Ising chain of six spins with a uniform cavity mode

With Pauli matrices X, Y, Z, and no cut-off on the quanta, whose energy is the unit,
H = h + a†a + gV(a + a†), g = 0.4,
h = 0.25(X₁ + X₂ + X₃ + X₄ + X₅ + X₆) + 0.5(Z₁Z₂ + Z₂Z₃ + Z₃Z₄ + Z₄Z₅ + Z₅Z₆),
V = Z₁ + Z₂ + Z₃ + Z₄ + Z₅ + Z₆.
Enclose the lowest energy E.

Bounds are rounded outwards (lower ones down, upper ones up). Gaps come from the printed numbers.

h has the lowest level −2.761. With |A|² = A†A, dropping |a + gV|² leaves h − 0.16V² ≥ −3.544, where
V² = 6 + 2(Z₁Z₂ + Z₁Z₃ + Z₁Z₄ + Z₁Z₅ + Z₁Z₆ + Z₂Z₃ + Z₂Z₄ + Z₂Z₅ + Z₂Z₆ + Z₃Z₄ + Z₃Z₅ + Z₃Z₆ + Z₄Z₅ + Z₄Z₆ + Z₅Z₆).
The bound ignores the commutators
C = [h, V] = −0.5i(Y₁ + Y₂ + Y₃ + Y₄ + Y₅ + Y₆),
D = [V, C] = −X₁ − X₂ − X₃ − X₄ − X₅ − X₆,
C†C = 1.5 + 0.5(Y₁Y₂ + Y₁Y₃ + Y₁Y₄ + Y₁Y₅ + Y₁Y₆ + Y₂Y₃ + Y₂Y₄ + Y₂Y₅ + Y₂Y₆ + Y₃Y₄ + Y₃Y₅ + Y₃Y₆ + Y₄Y₅ + Y₄Y₆ + Y₅Y₆).

Eigenstates have ⟨[H, Va]⟩ = ⟨(C − V)a − gV²⟩ = 0. Adding cg times this and its adjoint turns the square into |a + g(1 − c)V − gcC|², and leaves h − g²[(1 + c²)V² − c(1 − c)D + c²C†C]. Its lowest level, a lower bound on E for any c, is at least −3.541 at c = 0.01, −3.539 at 0.02, −3.538 at 0.03, −3.539 at 0.05 and −3.562 at 0.1 (near the best of eleven values tried, 30 ms in all). For c = 0.03 the operator is
h − 0.160144V² + 0.004656D − 0.000144C†C = −0.96108 + 0.245344(X₁ + X₂ + X₃ + X₄ + X₅ + X₆) − 0.000072(Y₁Y₂ + Y₁Y₃ + Y₁Y₄ + Y₁Y₅ + Y₁Y₆ + Y₂Y₃ + Y₂Y₄ + Y₂Y₅ + Y₂Y₆ + Y₃Y₄ + Y₃Y₅ + Y₃Y₆ + Y₄Y₅ + Y₄Y₆ + Y₅Y₆) + 0.179712(Z₁Z₂ + Z₂Z₃ + Z₃Z₄ + Z₄Z₅ + Z₅Z₆) − 0.320288(Z₁Z₃ + Z₁Z₄ + Z₁Z₅ + Z₁Z₆ + Z₂Z₄ + Z₂Z₅ + Z₂Z₆ + Z₃Z₅ + Z₃Z₆ + Z₄Z₆).

The adiabatic bound works with the coordinate q = (a + a†)/2 instead. The zero-point energy of an oscillator of frequency κ gives a†a ≥ (1 − κ²)q² − (1 − κ)/2, and what is left can be minimized at each q. The lowest level of h + 0.8qV is concave in q, so it lies above its chords, and its slope is at most 4.8 in size. At q = 0, ±0.4, …, ±2.8 it is at least −2.762, −2.84, −3.277, −4.164, −5.602, −7.351, −9.196, −11.075. With κ = 0.05 the worst piece is 1.874 − 4.6125q + 0.9975q² − 0.475, at q ≈ 2.312, so E ≥ −3.934. A finer and wider grid gives −3.930 at κ = 0.05, and a coherent state at q = 2.3 gives E ≤ −3.439.

Ritz gives −2.825 with 1 quantum, −2.854 with 2, −2.897 with 4, −3.279 with 8 and −3.46670 with 16. From below, E ≥ x if every 64×64 pivot Fₙ = h + n − x − (n + 1)g²VFₙ₊₁⁻¹V is positive, where a completed square shows Fₙ ≥ n/2 for large n. With that and Ritz at 32 quanta, E is in [−3.4671758, −3.4671757] (0.2 s). Relative to the shift from h's level (≈ 0.706) the gaps are 11% (square), 10% (commutator) and 66% (adiabatic).

uncertified means | h | V² | D | C†C
lowest level at c = 0 | 1.33 | 30.43 | 2.46 | 1.01
at c = 0.03 | 1.38 | 30.74 | 2.39 | 1.04
Ritz state, with ⟨a†a⟩ ≈ 5.2 | 1.82 | 33.21 | 1.68 | 1.53

As g varies, with the lower bounds on the left:
g | square | commutator (c) | adiabatic (κ) | E | coherent state
0.1 | −2.769 | −2.767 (0.25) | −2.782 (0.96) | [−2.765, −2.764] | −2.761
0.2 | −2.797 | −2.785 (0.25) | −2.852 (0.82) | [−2.776, −2.775] | −2.761
0.3 | −2.861 | −2.829 (0.25) | −2.987 (0.55) | [−2.802, −2.801] | −2.761
0.4 | −3.544 | −3.538 (0.03) | −3.930 (0.05) | [−3.468, −3.467] | −3.439
0.6 | −10.529 | −10.528 (0.01) | −11.015 (0) | [−10.516, −10.515] | −10.505
0.8 | −20.574 | −20.574 (0) | −21.068 (0) | [−20.568, −20.567] | −20.565